Bounds on the magnetization of the Hubbard model on the frustrated diamond chain at n = 14/9

Spin-½ electrons move on an infinite one-dimensional lattice with sites A, B and C in each cell. Each cell's bonds, with the far end's cell offset in brackets, are of two types:
  α (sides): A–B, A–C, B–A(1), C–A(1), with t = 1
  β (short diagonals): B–C, with t = −0.5
Coordination numbers are 4 for A, and 3 for B and C.

  H = −Σ_bonds t T_ij + Σ_sites U d_i,

with T_ij = Σ_σ (c†_iσ c_jσ + h.c.), n_i = n_i↑ + n_i↓ and d_i = n_i↑ n_i↓. Here U = 2. There are n = 14/9 electrons per site, or 14/3 per cell. Let m be twice the total Sᶻ per site, and e(m) the lowest energy per site at that m. How large can m be in a ground state, with and without a field term −b m?

Bounds are rounded outwards (lower ones down, upper ones up), the lines' intercepts down and trial values Φ up. Percentages come from the printed numbers, and the percentage of saturation is rounded up.

Lower bounds come from Anderson's argument. In a symmetry-averaged state equivalent terms have equal means, so one cell of H − μ Σ n_i − 2bSᶻ has the same mean as any cluster operator h with the same total coefficient for each type of term. That mean is at least the lowest level of h over all particle numbers. The equivalent sites are B ~ C. The coefficients are optimized on the sites A0 B0 C0 A1, and then on A0 B0 C0 A1 B1 C1 A2 B2, there with T_ij and S_i·S_j allowed on further pairs (S_i the spin at i), in 28 s a point. Sites are named by position, so B1 is site B of cell 1. Upper bounds are from matrix-product states of bond dimension up to 56. The gap between the two is given relative to the energy 1.071 that the lowest trial state gains over uncorrelated sites, filled at random so as to minimize just the on-site terms. These have energy 1.111.

At m = 1/9, with sites numbered from 1 as listed, the coefficients on four sites, at μ = 3.335 and b = 1.335, round to
  h = −4(T_12 + T_13 + T_24 + T_34)/4 + 0.5 T_23 + 2(d_1 + d_4)/2 + 4(d_2 + d_3)/2 − 3.335(n_1 + n_4)/2 − 6.67(n_2 + n_3)/2 − 2.67(Sᶻ_1 + Sᶻ_4)/2 − 5.34(Sᶻ_2 + Sᶻ_3)/2.
With 0, 1, 2, … electrons the lowest levels are about 0.00, −5.45, −10.62, −13.06, −15.13, −15.99, −16.276, −16.276, −14.01. The proved minimum gives e ≥ [−16.2757 + 3.335 × 14/3 + 1.335 × 1/3]/3 ≥ −0.090.

At m = 1/3, the coefficients on four sites, at μ = 3.12 and b = 1.37, round to
  h = −4(T_12 + T_13 + T_24 + T_34)/4 + 0.5 T_23 + 2(d_1 + d_4)/2 + 4(d_2 + d_3)/2 − 3.12(n_1 + n_4)/2 − 6.24(n_2 + n_3)/2 − 2.74(Sᶻ_1 + Sᶻ_4)/2 − 5.48(Sᶻ_2 + Sᶻ_3)/2.
The levels are about 0.00, −5.30, −10.29, −12.56, −14.53, −15.15, −15.307, −15.18, −12.72. The proved minimum gives e ≥ [−15.3068 + 3.12 × 14/3 + 1.37]/3 ≥ 0.207.

The table's other lower bounds, including all those on 8 sites, come from separate certificates that are not shown. Unless stated otherwise, what follows uses the better lower bound in each row. Full polarization is m = 4/9. Each certificate holds at every m, as a line of slope b below e(m).
m | lower bound, 4 sites | lower bound, 8 sites | upper bound | gap | the better bound's line
0 | −0.176 | −0.009 | 0.040 | 4.6% | −0.009
1/9 | −0.090 | 0.020 | 0.070 | 4.7% | −0.042 + 0.555m
2/9 | 0.059 | 0.113 | 0.151 | 3.5% | −0.167 + 1.259m
1/3 | 0.207 | 0.270 | 0.298 | 2.6% | −0.215 + 1.453m
4/9 | 0.363 | 0.433 | 0.458 | 2.3% | –
At full polarization any large enough b will do, so no line is listed.

Without a field, no line may lie above a trial energy at the ground state's m. Here the state with m = 0 reaches 0.040, so m ≤ (0.040 + 0.042)/0.555 ≤ 0.15. That is 34% of saturation at most. By convexity and spin reversal e(0) is the minimum, so full polarization costs at least 0.433 − 0.040 = 0.393 and at most 0.458 + 0.009 = 0.467 per site. To beat the state with m = 2/9, saturation needs b ≥ (0.433 − 0.151)/(2/9) ≥ 1.269.

In a field, m minimizes e − bm. A line a + sm and a trial value Φ of e − bm then require a + (s − b)m ≤ Φ.
  At b = 0.3 the state with m = 1/9 reaches 0.037, so m ≤ (0.037 + 0.167)/(1.259 − 0.3) ≤ 0.22.
  At b = 0.6 the state with m = 1/9 reaches 0.004, so m ≤ (0.004 + 0.215)/(1.453 − 0.6) ≤ 0.26.
  At b = 0.9 the state with m = 2/9 reaches −0.049, so m ≥ (−0.049 + 0.009)/(0 − 0.9) ≥ 0.04 and m ≤ (−0.049 + 0.215)/(1.453 − 0.9) ≤ 0.31.
  At b = 1.2 the state with m = 2/9 reaches −0.115, so m ≥ (−0.115 + 0.042)/(0.555 − 1.2) ≥ 0.11 and m ≤ (−0.115 + 0.215)/(1.453 − 1.2) ≤ 0.40.

Convexity also brackets the field that holds a given m between chords (lower limits under 0.01 are left out):
  m = 1/9: b ≤ (0.151 − 0.020)/(1/9) ≤ 1.18
  m = 2/9: b ≥ (0.113 − 0.070)/(1/9) ≥ 0.38 and b ≤ (0.458 − 0.113)/(2/9) ≤ 1.56
  m = 1/3: b ≥ (0.270 − 0.151)/(1/9) ≥ 1.07 and b ≤ (0.458 − 0.270)/(1/9) ≤ 1.70